The magnetization curve of the spin-½ Heisenberg zigzag ladder with unequal legs

Each cell n ∈ ℤ has spins aₙ and bₙ of length ½ (ħ = 1), and

H = H₀ − h Sᶻ_total, with H₀ = Σₙ [aₙ·bₙ + bₙ·aₙ₊₁ + 1.5 aₙ·aₙ₊₁ − 0.5 bₙ·bₙ₊₁].

Bound M, the ground state's Sᶻ per cell, for h ≥ 0.

Bounds on energies, M and h are rounded outwards (lower ones down, upper ones up). Widths come from the printed bounds.

Let e(h) be the ground-state energy per cell. At h = 2.8, the translates of

K = 0.5 a₁·b₁ + 0.5 a₂·b₂ + 0.5 b₁·a₂ + 0.5 b₂·a₃ + 0.75 a₁·a₂ + 0.75 a₂·a₃ − 0.5 b₁·b₂ − 0.6 aᶻ₁ − 1.6 aᶻ₂ − 0.6 aᶻ₃ − 1.4 bᶻ₁ − 1.4 bᶻ₂

add up to H. The lowest sectors of K begin at −1.004 for total Sᶻ = −½ (10 states), −2.364 for ½ (10), −2.45 for 3/2 (5) and −2.05 for 5/2 (1). So e(2.8) ≥ −2.45.

Below, L ≤ e comes in the same way from clusters of up to eleven spins, with optimized weights. These are separate certificates, which are not printed, and L(2.8) = −2.362 improves on the bound from K. A matrix-product state with ⟨H₀⟩ ≤ ε and magnetization m (both rounded safely) gives e ≤ U = ε − hm, rounded up. Reversing all spins shows that M ≥ 0 for h > 0. A ground state at h is a trial state at h′, so (h′ − h)M ≤ U(h) − L(h′), and the best h′ on each side gives the last column. A cluster certificate proves M = 1 for h > 4.001.

h | ε | m | U | L | proved M
0 | −0.9123 | 0.2744 | −0.9123 | −0.94 | within ±0.43
0.4 | −0.8954 | 0.4068 | −1.0581 | −1.083 | 0.29 to 0.51
0.8 | −0.8621 | 0.4637 | −1.233 | −1.262 | 0.37 to 0.54
1.2 | −0.8267 | 0.5 | −1.4267 | −1.459 | 0.42 to 0.56
1.6 | −0.7856 | 0.5285 | −1.6312 | −1.66 | 0.46 to 0.60
2 | −0.7181 | 0.566 | −1.8501 | −1.874 | 0.49 to 0.64
2.4 | −0.627 | 0.6073 | −2.0845 | −2.107 | 0.53 to 0.69
2.8 | −0.5044 | 0.6544 | −2.3367 | −2.362 | 0.57 to 0.73
3.2 | −0.3341 | 0.711 | −2.6093 | −2.629 | 0.62 to 0.78
3.6 | −0.0725 | 0.7877 | −2.9082 | −2.92 | 0.69 to 0.86
4 | 0.75001 | 1 | −3.24999 | −3.25001 | 0.82 to 1
4.4 | 0.75 | 1 | −3.65 | −3.65 | 1

The trial magnetization rises at every step of this grid until it saturates.

At h = 2, the rows 0.8 and 2.8 give (−1.262 + 1.8501)/1.2 ≤ M ≤ (−1.8501 + 2.362)/0.8. That interval depends on the cluster (a run of sites in the order a₁, b₁, a₂, …) as follows.

best of up to three clusters of each length, by the sum of both L | L(0.8) | L(2.8) | M(2) | width, as a part of saturation | time
a₁…b₂ | −1.65001 | −2.65001 | 0.16 to 0.9999 | 84% | 0.04 s
a₁…a₃ | −1.322 | −2.45 | 0.44 to 0.75 | 31% | 0.05 s
a₁…b₃ | −1.321 | −2.45001 | 0.44 to 0.75 | 31% | 0.09 s
a₁…a₄ | −1.304 | −2.376 | 0.45 to 0.66 | 21% | 0.2 s
a₁…b₄ | −1.303 | −2.376 | 0.45 to 0.66 | 21% | 0.3 s
a₁…a₅ | −1.27 | −2.368 | 0.48 to 0.65 | 17% | 0.6 s
a₁…b₅ | −1.27 | −2.368 | 0.48 to 0.65 | 17% | 2 s
first table (up to 11 spins) | −1.262 | −2.362 | 0.49 to 0.64 | 15% | 2 s

The rounded table can't prove an exactly flat plateau, but it limits how wide one can be. A state of magnetization M has ⟨H₀⟩ ≥ L + hM for every row of the first table. To be a ground state it must lie at or below every trial energy, which is possible only between the fields listed here for chosen values of M.

M | ⟨H₀⟩ ≥ | lowest h | highest h
0 | −0.94 | 0 | (−0.9123 + 0.94)/0.2744 ≤ 0.11
1/2 | −0.859 | (−0.859 + 0.8954)/(0.5 − 0.4068) ≥ 0.39 | (−0.7181 + 0.859)/(0.566 − 0.5) ≤ 2.14